A ground-state bootstrap for a spin-½ chain with XIX, XZ and ZZ terms

Each site n ∈ ℤ has a spin ½, with Pauli matrices Xₙ, Yₙ, Zₙ, and

H = Σₙ [XₙXₙ₊₂ + 0.75 (XₙZₙ₊₁ + ZₙZₙ₊₁)].

Without a trial state, bound ⟨ZₙZₙ₊₁⟩ and the energy per site, e, in every translation-invariant ground state.

Bounds are rounded outwards (lower ones down, upper ones up). Widths and percentages come from the printed bounds.

A ground state is stationary and no local operator A can lower its energy, so ⟨[H, A]⟩ = 0 and ⟨A†[H, A]⟩ ≥ 0. Here

[H, Xₙ] = 2i(0.75Xₙ₋₁Yₙ + 0.75Zₙ₋₁Yₙ + 0.75YₙZₙ₊₁),
[H, Yₙ] = 2i(−0.75Xₙ₋₁Xₙ − 0.75Zₙ₋₁Xₙ − 0.75XₙZₙ₊₁ + 0.75ZₙZₙ₊₁ + Xₙ₋₂Zₙ + ZₙXₙ₊₂),
[H, Zₙ] = 2i(−0.75YₙZₙ₊₁ − Xₙ₋₂Yₙ − YₙXₙ₊₂).

A semidefinite program over locally translation-invariant density matrices on four spins gives only ⟨ZₙZₙ₊₁⟩ ≥ −1. Each line adds one equation, or the real part of one inequality, rescaled and with its strings translated to the origin. It was picked for its gain and brevity, from up to 12 violated ones tried at that step. Its value at the previous optimum and the program's new bound follow. Any last steps that gained almost nothing are left out.
- A = Y₁: ⟨3X₁X₂ + 3X₁Z₂ + 3Z₁X₂ − 3Z₁Z₂ − 4X₁Z₃ − 4Z₁X₃⟩ = 0 (was 3.00), and now ⟨ZₙZₙ₊₁⟩ ≥ −0.964.
- A = X₁Y₂X₃: ⟨3X₁X₂ − 4X₁X₂Z₃X₄ − 3X₁Y₂Y₃X₄ − 3X₁Y₂Y₃Z₄ − 4X₁Z₂X₃X₄ − 3Z₁Y₂Y₃X₄⟩ = 0 (was −0.92), and now ⟨ZₙZₙ₊₁⟩ ≥ −0.962.

Starting afresh from ⟨ZₙZₙ₊₁⟩ ≤ 1:
- A = 3X₂ − iZ₁Y₂: ⟨15X₁Z₂ + 30Z₁Z₂ + 8X₁X₃ + 9Z₁Z₃⟩ ≤ −9 (was 39.00), and now ⟨ZₙZₙ₊₁⟩ ≤ 0.265.
- A = 3X₂ − iY₁X₂: ⟨9X₁X₂ + 21X₁Z₂ + 9Z₁X₂ + 69Z₁Z₂ + 8X₁X₃ − 12X₁Z₃ − 12Z₁X₃⟩ ≤ 0 (was 9.52), and now ⟨ZₙZₙ₊₁⟩ ≤ 0.200.
- A = Y₁: ⟨3X₁X₂ + 3X₁Z₂ + 3Z₁X₂ − 3Z₁Z₂ − 4X₁Z₃ − 4Z₁X₃⟩ = 0 (was −1.92), and now ⟨ZₙZₙ₊₁⟩ ≤ 0.161.

Starting afresh from e ≤ 1.429:
- A = X₁ − Z₁ − 2iY₁Z₂: ⟨3X₁X₂ + 45X₁Z₂ + 19Z₁X₂ + 33Z₁Z₂ + 72X₁X₃ + 16X₁Z₃ + 4Z₁X₃ + 12Z₁Z₃ + 16X₁Z₄⟩ ≤ −24 (was 116.69), and now e ≤ 0.163.
- A = Y₁ − Y₂ − iX₁X₂: ⟨3X₁X₂ + 9X₁Z₂ − 3Y₁Y₂ − 3Z₁X₂ + 9Z₁Z₂ + 5X₁X₃ + 3X₁Z₃ − 3Z₁X₃⟩ ≤ −3 (was 8.37), and now e ≤ −0.030.
- A = 2X₂ + Z₂ − iZ₁Y₂: ⟨3X₁X₂ − 2X₁Z₂ + 3Z₁X₂ − 12Z₁Z₂ − 12X₁X₃ + 4X₁Z₃ + 4Z₁X₃ − 3Z₁Z₃ + 4Z₁X₄⟩ ≥ 6 (was −3.95), and now e ≤ −0.092.

The state may be averaged over complex conjugation and over the Pauli strings that commute with H, which settles many equations. With the remaining ones that fit the window (for single strings A within it), and the inequalities of all A on k adjacent spins, the bounds are as follows. Widths are those of e, relative to the estimate |e| ≈ 1.19291 from the trial state below.

spins | k | equations | ⟨ZₙZₙ₊₁⟩ | e | width / |e| | time
3 | 1 | 1 | −0.964 to 0.319 | −1.274 to 0.001 | 107% | 0.07 s
4 | 2 | 2 | −0.962 to 0.147 | −1.274 to −0.486 | 66% | 0.1 s
5 | 3 | 16 | −0.862 to 0.030 | −1.220 to −0.724 | 42% | 0.5 s
6 | 3 | 56 | −0.841 to 0.006 | −1.220 to −0.740 | 40% | 7 s

A matrix-product state of bond dimension 32 has ⟨ZₙZₙ₊₁⟩ = −0.1753 and proves e ≤ −1.19291. On six spins:

conditions | ⟨ZₙZₙ₊₁⟩
equations only | −0.846 to 0.638
equations, k = 1 | −0.846 to 0.241
equations, k = 2 | −0.846 to 0.063
equations, k = 3 | −0.841 to 0.006
e ≤ −1.19291 only | −0.442 to −0.098
equations, k = 3, e ≤ −1.19291 | −0.374 to −0.119

The interval from commutators, of width 0.847, is 2.5 times wider than the one from the trial energy, of width 0.344. On six spins positivity alone gives e ≥ −1.220, and commutators add nothing to these digits. Without a trial state, the best bounds are −0.841 ≤ ⟨ZₙZₙ₊₁⟩ ≤ 0.006 and −1.220 ≤ e ≤ −0.740. They come from the first table's row for six spins. The programs' certificates are not printed.